Bending LiHeH⁵⁺

In shape I: Nuclei 1–3, of charges 2, 3, 1, are fixed in the xy plane with R₁₂ = 3.5, R₂₃ = 3.5 and an angle of 60° at 2, which the x axis bisects. The angle opens to 90° in II, 120° in III, 150° in IV and 170° in V. An electron in ℝ³ has H = −½Δ − Σ Zᵢ/rᵢ in atomic units, Zᵢ being the 3 charges and rᵢ its distances to them. How do I, II, III, IV and V rank by the ground energy E, and by E + U with the nuclear repulsion U?

Bounds are rounded outwards (lower ones down, upper ones up). Differences and the percentage come from the printed bounds.

First, each one's point group, its repulsion, and the upper bound from an atomic orbital exp(−Zᵢrᵢ) on the best site:
I (Cs): U = 11/3.5 is in [3.14285, 3.14286]. Site 2 feels the potential 3/3.5 ≈ 0.857, and gives E ≤ −5.35.
II (Cs): U = 9/3.5 + 2/√24.5 is in [2.97548, 2.97549]. Site 2 is as in I.
III (Cs): U = 9/3.5 + 2/√36.75 is in [2.90134, 2.90135]. Site 2 is as in I.
IV (Cs): U = 9/3.5 + 2/6.761481 is in [2.86722, 2.86723]. Site 2 is as in I.
V (Cs): U = 9/3.5 + 2/6.973363 is in [2.85823, 2.85824]. Site 2 is as in I.

By Lieb's monotonicity theorem, E can't fall if none of the 3 distances shrinks.
E(I) ≤ E(II): going from one to the other stretches R₁₃ from 3.5 to 4.95.
E(II) ≤ E(III): going from one to the other stretches R₁₃ from 4.95 to 6.06.
E(III) ≤ E(IV): going from one to the other stretches R₁₃ from 6.06 to 6.76.
E(IV) ≤ E(V): going from one to the other stretches R₁₃ from 6.76 to 6.97.

Write E = −k²/2. Relative to −½Δ + k²/2, each k/rᵢ has the eigenvalue 1/n on the nth shell of Sturmians (hydrogen orbitals with exponent k) about its site. Raising these to 1/(N+1) past shell N can only strengthen the attraction, and dropping them only weaken it, so finite matrices enclose E (Birman–Schwinger). The table has these enclosures, and how many of the 10 pairs they order.
N | I | II | III | IV | V | by E | by E+U | time
2 | [−8.01, −4.50] | [−8.01, −4.50] | [−8.01, −4.50] | [−8.01, −4.50] | [−8.01, −4.50] | 0 | 0 | 90 ms
4 | [−6.49, −4.51] | [−6.49, −4.51] | [−6.49, −4.51] | [−6.49, −4.51] | [−6.49, −4.51] | 0 | 0 | 0.1 s
6 | [−5.90, −4.70] | [−5.89, −4.69] | [−5.89, −4.69] | [−5.89, −4.69] | [−5.89, −4.69] | 0 | 0 | 0.2 s
8 | [−5.64, −4.99] | [−5.64, −4.99] | [−5.64, −4.99] | [−5.64, −4.99] | [−5.64, −4.99] | 0 | 0 | 0.5 s
12 | [−5.47, −5.20] | [−5.47, −5.20] | [−5.47, −5.20] | [−5.47, −5.20] | [−5.47, −5.20] | 0 | 2 | 5.5 s

N = 12 leaves open I/II, I/III, II/III, II/IV, II/V, III/IV, III/V, IV/V in E + U. The ground state is invariant under its point group, and the same shells give a floor ρ under the second invariant level. So an invariant Gaussian trial function with variance σ² has Temple's E ≥ ⟨H⟩ − σ²/(ρ − ⟨H⟩).
I: 246 functions (5.4 s) give E ≤ ⟨H⟩ ≤ −5.358481 and σ² ≤ 0.000475; with ρ = −3.21, E(I) ≥ −5.358481 − 0.000475/2.148481 ≥ −5.35871.
II: 246 functions (4.3 s) give E ≤ ⟨H⟩ ≤ −5.358090 and σ² ≤ 0.000477; with ρ = −3.13, E(II) ≥ −5.358090 − 0.000477/2.22809 ≥ −5.35831.
III: 246 functions (4.6 s) give E ≤ ⟨H⟩ ≤ −5.357724 and σ² ≤ 0.000475; with ρ = −3.1, E(III) ≥ −5.357724 − 0.000475/2.257724 ≥ −5.35794.
IV: 246 functions (4.8 s) give E ≤ ⟨H⟩ ≤ −5.357468 and σ² ≤ 0.000474; with ρ = −3.09, E(IV) ≥ −5.357468 − 0.000474/2.267468 ≥ −5.35768.
V: 246 functions (5.1 s) give E ≤ ⟨H⟩ ≤ −5.357387 and σ² ≤ 0.000473; with ρ = −3.09, E(V) ≥ −5.357387 − 0.000473/2.267387 ≥ −5.35760.

With the best bounds above, the differences in E are II − I in [0.00017, 0.00062], III − II in [0.00015, 0.00059], IV − III in [0.00004, 0.00048] and V − IV in [0.00000, 0.00030] (0 by Lieb). So I < II < III < IV ≤ V. The widest enclosure is 26% of the least difference between I and V, 0.000881. The differences in E + U are IV − V in [0.00868, 0.00900], III − IV in [0.03363, 0.03409], II − III in [0.07354, 0.07400] and I − II in [0.16674, 0.16721]. So V < IV < III < II < I.